CH₃⁸⁺ as a chain with a short middle bond: a lower bound from the local energy of a combination of Slater functions

An electron moves around these fixed nuclei, with positions (x, y, z) in bohr:
  1: charge 6 at (0, 0, −0.007)
  2: charge 1 at (0, 0, 0.253)
  3: charge 1 at (0, 0, 0.453)
  4: charge 1 at (0, 0, 0.713)
E is the ground-state energy. In atomic units, without the constant repulsion between the nuclei, H = −∇²/2 + V, where V is the sum over the nuclei of −(charge)/(distance from the nucleus). Write Δ for ∇².
A variational calculation with many Gaussians gives E ≈ −25.291 (computed). The task is to prove a lower bound without a basis set.

Terms that are alike share a coefficient, and are written as sums:
  Σ is over all the nuclei
  Σ_A is over nucleus 1
  Σ_B is over nucleus 2
  Σ_C is over nucleus 3
  Σ_D is over nucleus 4
  Σ_K is over the pair (2, 3), 0.20 apart
  Σ_L is over the pair (1, 2), 0.26 apart
  Σ_M is over the pair (3, 4), 0.26 apart
Inside a sum, a is the electron's distance from the first nucleus and b from the second. So |∇a| = 1 and Δa = 2/a, and c = ∇a·∇b is the cosine of the angle between the directions to the two nuclei. Also r² = x² + y² + z².

For a positive function P, which may have cusps but no kink across a surface, the local energy of φ = P is
  W = Hφ/φ = V − ΔP/(2P).
For any state ψ, integration by parts gives ⟨ψ|H − W|ψ⟩ = ∫|∇ψ − ψ∇φ/φ|²/2 ≥ 0, so E ≥ inf W (Barta's inequality). If P is a linear combination of fixed functions, W ≥ a given bound is one linear constraint on the coefficients for each point, so the best bound comes from linear programs, and needs no integrals. Only a few constraints are active. Adding a multiple of f to P changes W at the rate ((V − W)f − Δf/2)/P. The sum of these rates, weighted by the active constraints' Lagrange multipliers, is the rate at which the best bound starts to change, so it gives the coefficient's sign. The exception is an f that outgrows P far away, as a negative coefficient would then make P negative. Limits are for ε → 0⁺. Where W diverges, the constraint is that its leading coefficient is not negative, and the rates are those of that coefficient. The rates use the printed coefficients. Multipliers and optimized values are only computed. The multipliers add up to 1, apart from those where W diverges, and negligible ones are left out. “Proved” means that P > 0 and W ≥ the bound were verified for all configurations by interval arithmetic on boxes, with 1/r as a coordinate far away, and with each pole bounded through its coefficient. Proved bounds are rounded down, and the gaps and their percentages come from the bounds and E as printed.

Far away, W tends to −k²/2 if P falls off as exp(−kr), so the bound can only approach E if k ≤ √(−2E) ≈ 7.11. Start with equal orbitals on all the nuclei, P = Σ(exp(−6.5a)). At a nucleus, W has a pole with coefficient 6.5/P minus the charge. For one nucleus of each kind:
  nucleus 1: P ≈ 1.244, coefficient −0.775
  nucleus 2: P ≈ 1.507, coefficient 3.313
  nucleus 3: P ≈ 1.507, coefficient 3.313
  nucleus 4: P ≈ 1.244, coefficient 4.225
A negative pole leaves W unbounded below, so this gives no bound.

Each new term comes from a scan of simple ones, with exponents and constants sized from the variational calculation. Every candidate in turn is added, with all the coefficients roughly optimized, and is set aside if that fails or makes them very large. One of the rest is picked by how close its bound comes to the computed E, with a penalty for a long formula. The other candidates shown are sampled afterwards, favouring those that gain, but leaving out any that beat it or nearly tie. Pairs of the candidates shown are tried too, though some may be skipped. A pair is kept only if it looks clearly better than those tried that include the term picked and have no tiny coefficient. The search also tries dropping a term that it added earlier. These tries are reported only when they are adopted.

Round 1. About 120 candidates are tried for a term βf, including these:
  f = Σ_M((b − a) exp(−6.5b)), Δf = Σ_M((−2/a + 2/b − 26 + 13a/b − 42.25a + 42.25b + 13c) exp(−6.5b)).
  f = Σ_L(exp(−6.5b)/(0.5 + a)), Δf = Σ_L((−13/(b(0.5 + a)) + 42.25/(0.5 + a) − 2/(a(0.5 + a)²) + 13c/(0.5 + a)² + 2/(0.5 + a)³) exp(−6.5b)).
  f = Σ_B(exp(−6.5a)), Δf = Σ_B((42.25 − 13/a) exp(−6.5a)).
  f = Σ_L(exp(−6.5a)/(0.5 + b)), Δf = Σ_L((−13/(a(0.5 + b)) + 42.25/(0.5 + b) − 2/(b(0.5 + b)²) + 13c/(0.5 + b)² + 2/(0.5 + b)³) exp(−6.5a)).
  f = Σ_D(a exp(−10a)), Δf = Σ_D((2/a − 40 + 100a) exp(−10a)).
With all the coefficients optimized again:
  f | best β | bound
  Σ_M((b − a) exp(−6.5b)) | no bound
  Σ_L(exp(−6.5b)/(0.5 + a)) | −0.65 | −56.6
  Σ_B(exp(−6.5a)) | −0.87 | −36.7
  Σ_L(exp(−6.5a)/(0.5 + b)) | 2.4 | −28.8
  Σ_D(a exp(−10a)) | no bound
Keep Σ_L(exp(−6.5a)/(0.5 + b)), so that P = Σ(exp(−6.5a)) + β Σ_L(exp(−6.5a)/(0.5 + b)).
With β = 3, E ≥ −28.9 is proved, which leaves a gap of 3.6 to the computed E.
At the optimum, the active constraint is:
  (1) (0.27, 0, 0.07), 0.28 from nucleus 1: multiplier 1

Round 2. About 120 candidates are tried for a term γf, including these:
  f = Σ_L(exp(−6.5a − 3.25b)), Δf = Σ_L((−13/a − 6.5/b + 10.5625(5 + 4c)) exp(−6.5a − 3.25b)).
  f = Σ_M((b² − a²) exp(−10b)), Δf = Σ_M((20a²/b − 60b − 100a² + 40ac + 100b²) exp(−10b)).
  f = z² exp(−10√(0.1 + r²)), Δf = (2 + 100r²z²/(0.1 + r²) + 10r²z²/((0.1 + r²)√(0.1 + r²)) − 70z²/√(0.1 + r²)) exp(−10√(0.1 + r²)).
  f = Σ_L(exp(−6.5a)/(0.2 + b)), Δf = Σ_L((−13/(a(0.2 + b)) + 42.25/(0.2 + b) − 2/(b(0.2 + b)²) + 13c/(0.2 + b)² + 2/(0.2 + b)³) exp(−6.5a)).
With all the coefficients optimized again:
  f | rate at (1) | best γ | bound
  Σ_L(exp(−6.5a − 3.25b)) | −0.37 | −5.9 | −27.8
  Σ_M((b² − a²) exp(−10b)) | −0.0046 | −16 | −28.7
  z² exp(−10√(0.1 + r²)) | −0.012 | −5.1 | −28.8
  Σ_L(exp(−6.5a)/(0.2 + b)) | −0.96 | −1.5 | −27.6
Keep Σ_L(exp(−6.5a)/(0.2 + b)), so that P = Σ(exp(−6.5a)) + β Σ_L(exp(−6.5a)/(0.5 + b)) + γ Σ_L(exp(−6.5a)/(0.2 + b)).
With γ = −1.5 and β = 5.7, E ≥ −27.6 is proved, which leaves a gap of 2.3.
At the optimum, the active constraints are:
  (1) (0.33, 0, 0.11), 0.35 from nucleus 1: multiplier 0.92
  (2) (0, 0, 0.15), 0.10 from nucleus 2: multiplier 0.08

Round 3. So far k = 6.5. Try other values in P = Σ(exp(−ka)) + β Σ_L(exp(−ka)/(0.5 + b)) + γ Σ_L(exp(−ka)/(0.2 + b)), optimizing the coefficients for each:
  k = 5.1: no bound
  k = 5.6: no bound
  k = 6.1: −27.93
  k = 6.5: −27.56
  k = 6.6: −27.92
  k = 7.1: −29.92
So k stays at 6.5.

Round 4. About 120 candidates are tried for a term δf, including these:
  f = Σ_C(a² exp(−20a)), Δf = Σ_C((6 − 120a + 400a²) exp(−20a)).
  f = Σ_C(a exp(−10a)), Δf = Σ_C((2/a − 40 + 100a) exp(−10a)).
  f = Σ_B(exp(−10a)), Δf = Σ_B((100 − 20/a) exp(−10a)).
  f = Σ_K(exp(−6.5a − 3.25b)), Δf = Σ_K((−13/a − 6.5/b + 10.5625(5 + 4c)) exp(−6.5a − 3.25b)).
  f = Σ_A(a exp(−6.5a)), Δf = Σ_A((2/a − 26 + 42.25a) exp(−6.5a)). It outgrows P far away, so δ ≥ 0.
With all the coefficients optimized again:
  f | rates at (1), (2) | weighted sum | best δ | bound
  Σ_C(a² exp(−20a)) | −0.0021, −0.0048 | −0.0023 | −110 | −27.37
  Σ_C(a exp(−10a)) | −0.051, −0.11 | −0.056 | −5.3 | −27.23
  Σ_B(exp(−10a)) | −0.75, 2.9 | −0.46 | −0.30 | −27.42
  Σ_K(exp(−6.5a − 3.25b)) | −0.53, 0.061 | −0.48 | −0.82 | −27.15
  Σ_A(a exp(−6.5a)) | 0.65, −0.092 | 0.59 | 1.7 | −26.94
Keep Σ_A(a exp(−6.5a)), so that P = Σ(exp(−6.5a)) + β Σ_L(exp(−6.5a)/(0.5 + b)) + γ Σ_L(exp(−6.5a)/(0.2 + b)) + δ Σ_A(a exp(−6.5a)).
With δ = 2, γ = −2.1 and β = 8.6, E ≥ −26.99 is proved, which leaves a gap of 1.7.
At the optimum, the active constraints are:
  (1) (0.31, 0, 0.18), 0.32 from nucleus 2: multiplier 0.53
  (2) (0, 0, −0.1), 0.093 from nucleus 1: multiplier 0.4
  (3) (0, 0, 0.17), 0.083 from nucleus 2: multiplier 0.07

Round 5. About 120 candidates are tried for a term ηf, including these:
  f = Σ_C(exp(−6.5a)), Δf = Σ_C((42.25 − 13/a) exp(−6.5a)).
  f = Σ_M((a² − b²) exp(−20a)), Δf = Σ_M((−120a + 40b²/a + 400a² − 400b² + 80bc) exp(−20a)).
  f = Σ_M((a² − b²) exp(−10a)), Δf = Σ_M((−60a + 20b²/a + 100a² − 100b² + 40bc) exp(−10a)).
  f = Σ_K(exp(−6.5b)/(0.5 + a)), Δf = Σ_K((−13/(b(0.5 + a)) + 42.25/(0.5 + a) − 2/(a(0.5 + a)²) + 13c/(0.5 + a)² + 2/(0.5 + a)³) exp(−6.5b)).
With all the coefficients optimized again:
  f | rates at (1), (2), (3) | weighted sum | best η | bound
  Σ_C(exp(−6.5a)) | −0.15, −0.34, −1.0 | −0.29 | −0.85 | −26.66
  Σ_M((a² − b²) exp(−20a)) | 0.0063, 0.00024, 0.022 | 0.0050 | 3.6 | −26.92
  Σ_M((a² − b²) exp(−10a)) | 0.021, 0.020, 0.055 | 0.023 | 5.0 | −26.81
  Σ_K(exp(−6.5b)/(0.5 + a)) | −0.58, −0.45, −1.3 | −0.58 | −0.43 | −26.68
Keep Σ_C(exp(−6.5a)), so that P = Σ(exp(−6.5a)) + β Σ_L(exp(−6.5a)/(0.5 + b)) + γ Σ_L(exp(−6.5a)/(0.2 + b)) + δ Σ_A(a exp(−6.5a)) + η Σ_C(exp(−6.5a)).
With η = −0.85, δ = 1, γ = −1.37 and β = 5.2, E ≥ −26.7 is proved, which leaves a gap of 1.4.

Round 6. About 120 candidates are tried for a term ζf, including these:
  f = Σ_L((b − a) exp(−6.5b)), Δf = Σ_L((−2/a + 2/b − 26 + 13a/b − 42.25a + 42.25b + 13c) exp(−6.5b)).
  f = Σ_A(exp(−6.5a)/(0.5 + a)), Δf = Σ_A((−13/(a(0.5 + a)) + 42.25/(0.5 + a) − 2/(a(0.5 + a)²) + 13/(0.5 + a)² + 2/(0.5 + a)³) exp(−6.5a)).
  f = Σ_M(exp(−3.25a − 6.5b)), Δf = Σ_M((−6.5/a − 13/b + 10.5625(5 + 4c)) exp(−3.25a − 6.5b)).
  f = Σ_L(ab exp(−5a − 5b)), Δf = Σ_L((2a/b + 2b/a − 10a(2 + c) − 10b(2 + c) + 2c + 50ab(1 + c)) exp(−5a − 5b)).
  f = Σ_L(exp(−10a − 10b)), Δf = Σ_L((−20/a − 20/b + 200 + 200c) exp(−10a − 10b)).
  f = Σ_L((a + b)² exp(−3.25a − 3.25b)), Δf = Σ_L((4(a + b)/a − 6.5(a + b)²/a + 4(a + b)/b − 6.5(a + b)²/b + 4(1 + c) − 26(1 + c)(a + b) + 21.125(1 + c)(a + b)²) exp(−3.25a − 3.25b)). It outgrows P far away, so ζ ≥ 0.
With all the coefficients optimized again:
  f | best ζ | bound
  Σ_L((b − a) exp(−6.5b)) | 0.87 | −26.49
  Σ_A(exp(−6.5a)/(0.5 + a)) | 0.89 | −26.50
  Σ_M(exp(−3.25a − 6.5b)) | −0.29 | −26.63
  Σ_L(ab exp(−5a − 5b)) | 4.6 | −26.60
  Σ_L(exp(−10a − 10b)) | 2.2 | −26.42
  Σ_L((a + b)² exp(−3.25a − 3.25b)) | 0.11 | −26.64
Keep Σ_L(exp(−10a − 10b)), so that P = Σ(exp(−6.5a)) + β Σ_L(exp(−6.5a)/(0.5 + b)) + γ Σ_L(exp(−6.5a)/(0.2 + b)) + δ Σ_A(a exp(−6.5a)) + η Σ_C(exp(−6.5a)) + ζ Σ_L(exp(−10a − 10b)).
With ζ = 2, η = −0.84, δ = 1.2, γ = −2.3 and β = 7.2, E ≥ −26.45 is proved, which leaves a gap of 1.2.

Round 7. About 120 candidates are tried for a term κf, including these:
  f = Σ_K(ab exp(−10a − 10b)), Δf = Σ_K((2a/b + 2b/a − 20a(2 + c) − 20b(2 + c) + 2c + 200ab(1 + c)) exp(−10a − 10b)).
  f = Σ_D(exp(−6.5a)), Δf = Σ_D((42.25 − 13/a) exp(−6.5a)).
  f = Σ_B(exp(−6.5a)).
  f = exp(−6.5√(0.05 + r²)), Δf = (42.25r²/(0.05 + r²) + 6.5r²/((0.05 + r²)√(0.05 + r²)) − 19.5/√(0.05 + r²)) exp(−6.5√(0.05 + r²)).
  f = Σ_M(exp(−1.3a − 5.2b)), Δf = Σ_M((−2.6/a − 10.4/b + 1.69(17 + 8c)) exp(−1.3a − 5.2b)).
  f = Σ_M(a² exp(−6.5b)), Δf = Σ_M((6 − 13a²/b + 42.25a² − 26ac) exp(−6.5b)). It outgrows P far away, so κ ≥ 0.
  f = Σ_K(exp(−3.25a − 3.25b)/(a + b)), Δf = Σ_K((−6.5/(a(a + b)) − 6.5/(b(a + b)) + 21.125(1 + c)/(a + b) − 2/(a(a + b)²) − 2/(b(a + b)²) + 13(1 + c)/(a + b)² + 4(1 + c)/(a + b)³) exp(−3.25a − 3.25b)).
With all the coefficients optimized again:
  f | best κ | bound
  Σ_K(ab exp(−10a − 10b)) | −13 | −26.39
  Σ_D(exp(−6.5a)) | −0.94 | −26.24
  Σ_B(exp(−6.5a)) | no gain (meaning under about 1% of what is left to gain)
  exp(−6.5√(0.05 + r²)) | 0.36 | −26.39
  Σ_M(exp(−1.3a − 5.2b)) | −0.53 | −26.33
  Σ_M(a² exp(−6.5b)) | no gain
  Σ_K(exp(−3.25a − 3.25b)/(a + b)) | no gain
Keep Σ_D(exp(−6.5a)), so that P = Σ(exp(−6.5a)) + β Σ_L(exp(−6.5a)/(0.5 + b)) + γ Σ_L(exp(−6.5a)/(0.2 + b)) + δ Σ_A(a exp(−6.5a)) + η Σ_C(exp(−6.5a)) + ζ Σ_L(exp(−10a − 10b)) + κ Σ_D(exp(−6.5a)).
With κ = −0.94, ζ = 2, η = −0.88, δ = 1.06, γ = −2.26 and β = 6.9, E ≥ −26.28 is proved, which leaves a gap of 0.99.

In all, P = Σ(exp(−6.5a)) + 6.9 Σ_L(exp(−6.5a)/(0.5 + b)) − 2.26 Σ_L(exp(−6.5a)/(0.2 + b)) + 1.06 Σ_A(a exp(−6.5a)) − 0.88 Σ_C(exp(−6.5a)) + 2 Σ_L(exp(−10a − 10b)) − 0.94 Σ_D(exp(−6.5a))
gives E ≥ −26.28. The gap is 3.9% of the binding energy, −E.